Frustrated array of π junctions on the zigzag chain: moment bootstrap

On the infinite zigzag chain (short bonds join i to i + 1, and long bonds i to i + 2), each site has a phase θ and an integer charge n = −i∂/∂θ. A site has 2 short bonds and 2 long bonds. With θ_ij = θ_i − θ_j,
H = ½ Σ n_i² + (3/2) Σ_short cos θ_ij + ¾ Σ_long cos θ_ij.
Bound the ground-state energy per site, e.

Bounds and proved ranges are rounded outwards (lower ends down, upper ends up). Gaps come from the rounded bounds.

A first lower bound is an uncertainty relation. Let C + iS = −(3/2) Σ_short exp i(θ − θ_j) − ¾ Σ_long exp i(θ − θ_j) around a site, so that C² + S² ≤ 81/4. For A = n − i(1/3)S, A†A ≥ 0 reads n² ≥ (1/3)C − (1/9)S². A site's energy is at least ½n² − ½C ≥ (1/18)C² − (1/3)C − 9/8, so e ≥ −13/8.

Trial states give the upper bounds −0.442 from a mean-field product with |⟨exp iθ⟩| = 0.81; −0.470 from a product of clusters of 3 sites; −0.442, −0.481, −0.497 and −0.501 from matrix-product states of bond dimension 2, 4, 8 and 12.

The bootstrap works with the moments of a large periodic lattice's ground state, which stays a ground state when averaged over the space group, complex conjugation, the global phase and (θ, n) → (−θ, −n). Let 1 be a neighbour of site 0 across a short bond and 2 be a neighbour across a long bond, with a prime for another such neighbour, and average over the choices. Products are Weyl-ordered. Then
e = ½⟨n²⟩ + (3/2)⟨cos(θ₀ − θ₁)⟩ + ¾⟨cos(θ₀ − θ₂)⟩.
Minimizing this under constraints that the ground state obeys gives a lower bound. For any operators O, the matrix ⟨O†O′⟩ is positive (positivity), and ⟨[H, O]⟩ = 0 (stationarity). As no O can lower the energy, the matrix G(O, O′) = ½⟨O†[H, O′] + O′†[H, O]⟩ is positive too (stability). For example,
⟨[H, n₀ exp i(θ₀ − θ₁)]⟩ = 3/4 + ¾⟨cos(θ₁ − θ₁′)⟩ + ¾⟨cos(θ₁ − θ₂)⟩ − ⟨n₀n₁ cos(θ₀ − θ₁)⟩ + ⟨n₀² cos(θ₀ − θ₁)⟩ − ¾⟨cos(2θ₀ − 2θ₁)⟩ − ¾⟨cos(2θ₀ − θ₁ − θ₁′)⟩ − ¾⟨cos(2θ₀ − θ₁ − θ₂)⟩ = 0
⟨[H, n₀ exp i(θ₀ − θ₂)]⟩ = 3/8 + (3/2)⟨cos(θ₁ − θ₂)⟩ + (3/8)⟨cos(θ₂ − θ₂′)⟩ − ⟨n₀n₂ cos(θ₀ − θ₂)⟩ + ⟨n₀² cos(θ₀ − θ₂)⟩ − (3/8)⟨cos(2θ₀ − 2θ₂)⟩ − (3/2)⟨cos(2θ₀ − θ₁ − θ₂)⟩ − (3/8)⟨cos(2θ₀ − θ₂ − θ₂′)⟩ = 0
G(n, n) = −(3/2)⟨cos(θ₀ − θ₁)⟩ − ¾⟨cos(θ₀ − θ₂)⟩
G(exp(iθ), exp(iθ)) = 1/2
G(n exp(iθ), n exp(iθ)) = 1/8 + (3/2)⟨n²⟩ − (3/2)⟨cos(θ₀ − θ₁)⟩ − ¾⟨cos(θ₀ − θ₂)⟩
G(exp(iθ), n exp(iθ)) = 1/4 + ⟨n²⟩

The first rung is positivity for the operators 1, n₀, and n_j and exp ±iθ_0j for the 4 neighbours j of site 0. Later rungs add stationarity and stability, which grow with the moments in use, and these groups of operators (not counting any that the first rung has):
phases (29 operators): exp iθ within seven steps
far (42 operators): n and exp iθ_ij on bonds with an end within two steps
two-step (20 operators): exp iθ_ik for two-step paths ijk that contain site 0
doubles (44 operators): exp 2iθ_ij on bonds at site 0, and exp ±i(θ_ji + θ_jk) for paths ijk that contain site 0
kicks (26 operators): exp iθ_i times 1, n_i, n_j or exp iθ_ij on the same bonds
currents (16 operators): n_i exp ±iθ_ij there
Each dual certificate is checked in interval arithmetic. Its residual is controlled by a priori bounds from ⟨n²⟩ ≤ 4.6, which holds because e is at most the energy of n = 0.

Each row keeps the earlier constraints. Where there was a choice, the first column shows the gap that each candidate would leave, and the best was taken. Gaps to −0.501 are relative to the best trial state's gain over the state n = 0, which is 0.501.
gap if added | added | moments | largest matrix | e ≥ | gap | seconds (other candidates excluded)
– | first rung | 15 | 14 | −0.730 | 46% | 0.01
phases 46%, far 43%, two-step 31%, doubles 25%, kicks 27%, currents 27%, stationarity 46%, stability 46% | doubles | 166 | 58 | −0.626 | 25% | 0.1
phases 25%, far 19%, two-step 17%, kicks 22%, currents 15%, stationarity 25%, stability 25% | currents | 206 | 74 | −0.578 | 15% | 0.1
phases 15%, far 13%, two-step 12%, kicks 15%, stationarity 15%, stability 15% | two-step | 289 | 94 | −0.561 | 12% | 0.2
phases 12%, far 11%, kicks 12%, stationarity 12%, stability 12% | far | 478 | 130 | −0.555 | 11% | 0.6
phases 11%, kicks 11%, stationarity 10%, stability 11% | stationarity | 478 | 130 | −0.553 | 10% | 0.6
phases 10%, kicks 10%, stability 9.6% | stability | 859 | 130 | −0.549 | 9.6% | 2
phases 9.6%, kicks 9.6% | phases | 879 | 130 | −0.549 | 9.6% | 2
– | kicks | 1149 | 130 | −0.549 | 9.6% | 3
The last rung has 129 stationarity equations. Its gap is 12% without doubles, 12% without currents, 11% without two-step, 11% without far, 10% without stability, 10% without stationarity and still 9.6% without kicks or without phases.

Some optimal moments of the first and last rungs follow. They are uncertified, and quantities at an optimum use their unrounded values. Extremizing a moment on the last rung, with the energy held below the best trial state's, proves a range for it. A dash marks a first-rung moment that isn't in e.
moment | first rung | last rung | proved range
⟨n²⟩ | 0.32 | 0.46 | 0.31 to 0.65
⟨cos(θ₀ − θ₁)⟩ | −0.41 | −0.37 | −0.52 to −0.21
⟨cos(θ₀ − θ₂)⟩ | −0.37 | −0.30 | −0.55 to 0.07
⟨n₀n₁⟩ | – | −0.12 | −0.24 to −0.005
⟨cos(2θ₀ − 2θ₁)⟩ | – | −0.07 | −0.20 to 0.13
At the last optimum, G(exp(iθ), n exp(iθ))² ≤ G(exp(iθ), exp(iθ)) G(n exp(iθ), n exp(iθ)) reads 0.714² ≤ 0.500 × 1.60. In all, −0.549 ≤ e ≤ −0.501. Fitted to the last rung's moments, the operator A ≈ n₀ + 0.72i Σ_short sin θ_0j + 0.46i Σ_long sin θ_0j + 0.11i Σ_short sin 2θ_0j + 0.1i Σ_long sin 2θ_0j has ⟨A†A⟩ = 0.022 before rounding, against 0.46 for its first term alone, so its square is a nearly tight constraint.

With doubles, currents, two-step, far and stationarity added, at other Josephson couplings:
factor | e ≥ | trial state's e | ⟨n²⟩
1/4 | −0.0643 | −0.0598 | 0.071 to 0.132
1/2 | −0.201 | −0.181 | 0.15 to 0.34
2 | −1.383 | −1.326 | 0.61 to 0.98
4 | −3.217 | −3.164 | 1.07 to 1.40